A two-dimensional donor in a disc with a magnetic field and a flux line: Temple and Lehmann bounds

In effective atomic units, H = ½(−i∇ + A)² − 1/r acts in the 2D continuum region r < 8, with ψ = 0 at r = 8. The vector potential A_φ = 0.025r + (1/3)/r describes a uniform field B = 0.05 and a line of 1/3 flux quanta at the centre. States go as e^(imφ). The wave function is regular at r = 0. Enclose E, the lowest level with m = −3. Levels are counted within that sector.

Bounds, including intermediate ones, are rounded outwards (lower ones down, upper ones up). Gaps and percentages come from the printed numbers.

If E < ρ ≤ E₂, the second level, then (H − E)(H − ρ) ≥ 0. That gives Temple's E ≥ ⟨H⟩ − variance/(ρ − ⟨H⟩) whenever ⟨H⟩ < ρ. Here ½(m/r + A_φ)² = (32/9)/r² − 1/15 + 0.0003125r², so the kinetic energy has angular momentum 8/3. The terms −1/15 + 0.0003125r² are at least −1/15. Removing the wall at r = 8 lowers every level, to the Coulomb level n = 8/3 + 3/2 = 25/6, so E₂ ≥ −1²/(2·(25/6)²) − 1/15 ≥ −0.09547. A share 0.27 of the kinetic energy holds −1/r above its level n = 19/6, −(18/361)/0.27. The other 0.73 sees the empty cavity, whose second level exceeds 0.6783, so E₂ ≥ 0.73·0.6783 − (18/361)/0.27 − 1/15 ≥ 0.2438. The tangent 1/r ≤ (14/9)/r² + 9/56 turns the empty cavity's Bessel order 8/3 into 2. That function's second positive zero exceeds 8.417, so E₂ ≥ 8.417²/128 − 9/56 − 1/15 ≥ 0.3261. Rounding down, take ρ = 0.32.

Put r = 8x and write the radial function as r^(8/3) f(x). On 0 < x < 1,
  Hf = [−75x f″ − 475f′ − (1200 + 640x − 192x³)f]/(9600x).
The measure is x^(19/3) dx, and f needs f(1) = 0. The first three basis functions are
  f₁ = 1 − x,  Hf₁ = −(29/384)/x + 7/120 + (1/15)x + (1/50)x² − (1/50)x³
  f₂ = x − x²,  Hf₂ = −(19/384)/x − 1/96 + (7/120)x + (1/15)x² + (1/50)x³ − (1/50)x⁴
  f₃ = x² − x³,  Hf₃ = −11/96 + (9/128)x + (7/120)x² + (1/15)x³ + (1/50)x⁴ − (1/50)x⁵
i, j | ⟨fᵢ, fⱼ⟩ | ⟨fᵢ, Hfⱼ⟩ | ⟨Hfᵢ, Hfⱼ⟩
1, 1 | 27/7700 | 783291/3524576000 | ≈1.87200369e-4
1, 2 | 27/10850 | ≈2.33142513e-4 | ≈2.28782353e-4
2, 2 | 27/14756 | ≈2.51973648e-4 | ≈2.81645534e-4
1, 3 | 27/14756 | 1961823/8735552000 | ≈2.58406014e-4
2, 3 | 27/19499 | ≈2.47852835e-4 | ≈3.20957019e-4
3, 3 | 27/25160 | ≈2.48699980e-4 | ≈3.69788213e-4

Alone, f₁ has ⟨H⟩ ≈ 0.06338 and variance 0.049370. Subtracting 0.049370/0.25662 ≈ 0.19239 gives E ≥ −0.130.
The 2×2 secular equation ε² − 0.580889ε + 0.00734775 ≈ 0 has roots 0.012938 and 0.56796 (rounded up), so E ≤ 0.012938. Lehmann's vector, which maximizes the Temple bound, is near
  f = 5f₁ − 4f₂ = 5 − 9x + 4x²,
  Hf = −(23/128)/x + 1/3 + (1/10)x − (1/6)x² − (9/50)x³ + (2/25)x⁴,
with ⟨H⟩ ≈ 0.015047 and variance 0.001788. Subtracting 0.001788/0.3050 ≈ 0.005862 gives E ≥ 0.00918.
The 3×3 secular equation ε³ − 1.80271ε² + 0.541574ε − 0.00553202 ≈ 0 has roots 0.010586, 0.36661 and 1.4256 (rounded up), so E ≤ 0.010586. Lehmann's vector is near
  f = 26f₁ − 37f₂ + 14f₃ = 26 − 63x + 51x² − 14x³,
  Hf = −(17/128)/x + 143/480 + (179/320)x − (113/100)x² − (49/150)x³ + (51/50)x⁴ − (7/25)x⁵,
with ⟨H⟩ ≈ 0.0106526 and variance 3.769e-5. Subtracting 3.769e-5/0.3093 ≈ 0.0001219 gives E ≥ 0.010530.

More polynomials close the gap, which is given relative to Δ = E₂ − E ≈ 0.352:
functions | Ritz upper | Temple with Ritz's vector | Lehmann lower | gap/Δ | seconds
1 | 0.07 | −0.13 | −0.13 | 0.57 | 0.002
2 | 0.0130 | −0.0025 | 0.0095 | 0.0099 | 0.002
3 | 0.010586 | 0.010384 | 0.010536 | 1.4e-4 | 0.003
4 | 0.0105744 | 0.0105686 | 0.0105719 | 7.1e-6 | 0.005
6 | 0.01057397293 | 0.01057397213 | 0.01057397249 | 1.3e-9 | 0.008

The lower bound that each floor gives, with three functions (the last is min Hψ/ψ for a polynomial with one node):
floor | ρ | Lehmann
free atom | −0.09547 | no bound
shared kinetic energy | 0.2438 | 0.0105026
inverse-square tangent | 0.3261 | 0.0105398
local energy | 0.362 | 0.0105691
At ρ = 0.32, raising the lower bound from 0.010536 to 0.01057397249 closes 76% of the 3-function gap.

The sector's lowest level of H + g/r is concave in g, with slope ⟨1/r⟩. Local-energy bounds put it above 0.03245 at g = 0.1, above −0.01155 at g = −0.1 and below 0.01058 at g = 0. The two chords give 0.2187 ≤ ⟨1/r⟩ ≤ 0.2213.